A particle in a polyiamond of 44 triangles

·· ·· ·· ·· ·· ·· ·· ▼A ▲B ·· ·· ·· ··
·· ·· ·· ▲C ▼D ▲E ▼F ▲G ▼H ▲I ·· ·· ··
·· ▼J ▲K ▼L ▲M ▼N ▲O ▼P ▲Q ▼R ▲S ·· ··
▼T ▲U ▼V ▲W ▼X ▲Y ▼Z ▲a ▼b ▲c ▼d ▲e ▼f
·· ·· ▲g ▼h ▲i ▼j ▲k ▼l ▲m ▼n ▲o ·· ··
·· ·· ·· ·· ▼p ▲q ▼r ·· ·· ·· ·· ·· ··

These equilateral triangles of side 1 are joined along their common edges. Bound the lowest eigenvalue λ₁ of the continuum −∇² with hard walls. Where is the particle?

Bounds are rounded outwards (lower ones down, upper ones up), and the tabulated levels μ are rounded down. Gaps come from the printed bounds.

The area is 11√3, so Faber–Krahn gives λ₁ ≥ 0.9535. Along the three lattice directions, chord lengths ℓ are at most (7, 5, 4) in Y, Z, a and b; (5, 5, 4) in O, P, Q, R, i, j, k and l; (7, 4, 4) in W and X. Each chord costs at least π²/ℓ², |∇ψ|² is 2/3 of the three squared derivatives' sum, and no triangle, listed or not, has a smaller Σ1/ℓ² than the first, so λ₁ ≥ (2π²/3)(1/49 + 1/25 + 1/16) ≥ 0.8087.

Crouzeix–Raviart functions are linear on each triangle and match only at edge midpoints. Their lowest level μ obeys μu = 16u − 4s, where s sums u over the other edges of an edge's two triangles. By Collatz–Wielandt, the largest s/u for any positive u on the 54 inner edges bounds μ from below:

edge | u | s | s/u ≤
AB | 5 | 18 | 3.600
BH | 18 | 5 + 38 + 23 = 66 | 3.667
CD | 18 | 34 + 31 = 65 | 3.612
CL | 34 | 18 + 43 + 64 = 125 | 3.677
DE | 31 | 18 + 35 + 62 = 115 | 3.710
EF | 35 | 31 + 62 + 37 = 130 | 3.715
EN | 62 | 31 + 35 + 79 + 87 = 232 | 3.742
FG | 37 | 35 + 38 + 63 = 136 | 3.676
GH | 38 | 18 + 37 + 63 + 23 = 141 | 3.711
GP | 63 | 37 + 38 + 86 + 74 = 235 | 3.731
HI | 23 | 18 + 38 + 29 = 85 | 3.696
IR | 29 | 23 + 55 + 29 = 107 | 3.690
JK | 22 | 43 + 39 = 82 | 3.728
KL | 43 | 34 + 22 + 39 + 64 = 159 | 3.698
KV | 39 | 22 + 43 + 27 + 53 = 145 | 3.718
LM | 64 | 34 + 43 + 79 + 83 = 239 | 3.735
MN | 79 | 62 + 64 + 83 + 87 = 296 | 3.747
MX | 83 | 64 + 79 + 76 + 92 = 311 | 3.747
NO | 87 | 62 + 79 + 86 + 98 = 325 | 3.736
OP | 86 | 63 + 87 + 98 + 74 = 322 | 3.745
OZ | 98 | 87 + 86 + 99 + 94 = 366 | 3.735
PQ | 74 | 63 + 86 + 55 + 73 = 277 | 3.744
QR | 55 | 29 + 74 + 73 + 29 = 205 | 3.728
Qb | 73 | 74 + 55 + 81 + 62 = 272 | 3.727
RS | 29 | 29 + 55 + 23 = 107 | 3.690
Sd | 23 | 29 + 38 + 18 = 85 | 3.696
TU | 8 | 27 | 3.375
UV | 27 | 39 + 8 + 53 = 100 | 3.704
VW | 53 | 39 + 27 + 76 + 55 = 197 | 3.717
WX | 76 | 83 + 53 + 55 + 92 = 283 | 3.724
Wh | 55 | 53 + 76 + 28 + 48 = 205 | 3.728
XY | 92 | 83 + 76 + 99 + 85 = 343 | 3.729
YZ | 99 | 98 + 92 + 85 + 94 = 369 | 3.728
Yj | 85 | 92 + 99 + 62 + 65 = 318 | 3.742
Za | 94 | 98 + 99 + 81 + 74 = 352 | 3.745
ab | 81 | 73 + 94 + 74 + 62 = 303 | 3.741
al | 74 | 94 + 81 + 59 + 43 = 277 | 3.744
bc | 62 | 73 + 81 + 38 + 39 = 231 | 3.726
cd | 38 | 23 + 62 + 39 + 18 = 142 | 3.737
cn | 39 | 62 + 38 + 27 + 18 = 145 | 3.718
de | 18 | 23 + 38 + 5 = 66 | 3.667
ef | 5 | 18 | 3.600
gh | 28 | 55 + 48 = 103 | 3.679
hi | 48 | 55 + 28 + 62 + 33 = 178 | 3.709
ij | 62 | 85 + 48 + 33 + 65 = 231 | 3.726
ip | 33 | 48 + 62 + 13 = 123 | 3.728
jk | 65 | 85 + 62 + 59 + 37 = 243 | 3.739
kl | 59 | 74 + 65 + 37 + 43 = 219 | 3.712
kr | 37 | 65 + 59 + 14 = 138 | 3.730
lm | 43 | 74 + 59 + 27 = 160 | 3.721
mn | 27 | 39 + 43 + 18 = 100 | 3.704
no | 18 | 39 + 27 = 66 | 3.667
pq | 13 | 33 + 14 = 47 | 3.616
qr | 14 | 37 + 13 = 50 | 3.572

So μ ≥ 16 − 4×311/83 = 84/83, from MX. Liu's bound 1/λ₁ ≤ 1/μ + (0.1893h)² allows for what such functions miss on triangles of side h. With h = 1 it gives λ₁ ≥ 0.9766. From above, take a continuous piecewise linear ψ with these values on the lattice with h = 1/2, where dots lie on the wall:

                             ·   ·   ·
                               ·   0   ·
                 ·   ·   ·   ·   ·   2   ·
               ·   4   6   7   7   6   4   ·
     ·   ·   ·   5  10  12  13  12   9   5   ·
       ·   2   6  11  15  17  17  14  10   5   ·
 ·   ·   ·   5  10  15  18  19  17  14   9   4   ·   ·   ·
   ·   0   2   7  12  16  18  18  15  11   6   2   0   ·
     ·   ·   ·   7  12  15  15  13  10   6   ·   ·   ·
           ·   2   7  10  11   9   7   4   2   ·
         ·   ·   ·   5   7   5   ·   ·   ·   ·   ·
                   ·   3   3   ·
                     ·   ·   ·

With Σψ² = 6772 and Σψψ′ = 18755 over neighbouring pairs, λ₁ ≤ 32(20316 − 18755)/(20316 + 18755) ≤ 1.279. On finer meshes, the same two methods give:

h | edges | μ | lower | upper | gap/upper | time
1/2 | 240 | 1.157 | 1.145 | 1.269 | 9.8% | 20 ms
1/4 | 1008 | 1.1865 | 1.183 | 1.228 | 3.7% | 40 ms
1/8 | 4128 | 1.197 | 1.196 | 1.214 | 1.5% | 0.1 s
1/16 | 16704 | 1.20193 | 1.2017 | 1.2080 | 0.52% | 1.6 s (also bounding λ₂ to λ₅)

Given λ₂ ≥ 2.66 from the last mesh, Lehmann–Goerisch with 3825 quartic functions narrows this to 1.204837 ≤ λ₁ ≤ 1.204862.

From the largest down, the probabilities in the best trial state, and in brackets those of the Crouzeix–Raviart eigenvector at h = 1 (both uncertified), are Z 9.7% (8.9%), O 8.7% (7.7%), Y 8.1% (7.9%), a 7.0% (6.6%), X 6.3% (6.5%), N 6.1% (5.5%), P 5.9% (5.2%), M 5.5% (5.3%), b 5.2% (4.9%), Q 4.8% (4.3%), j 4.5% (4.7%), l 3.1% (3.3%) and the other 32 together 25.1% (29.2%).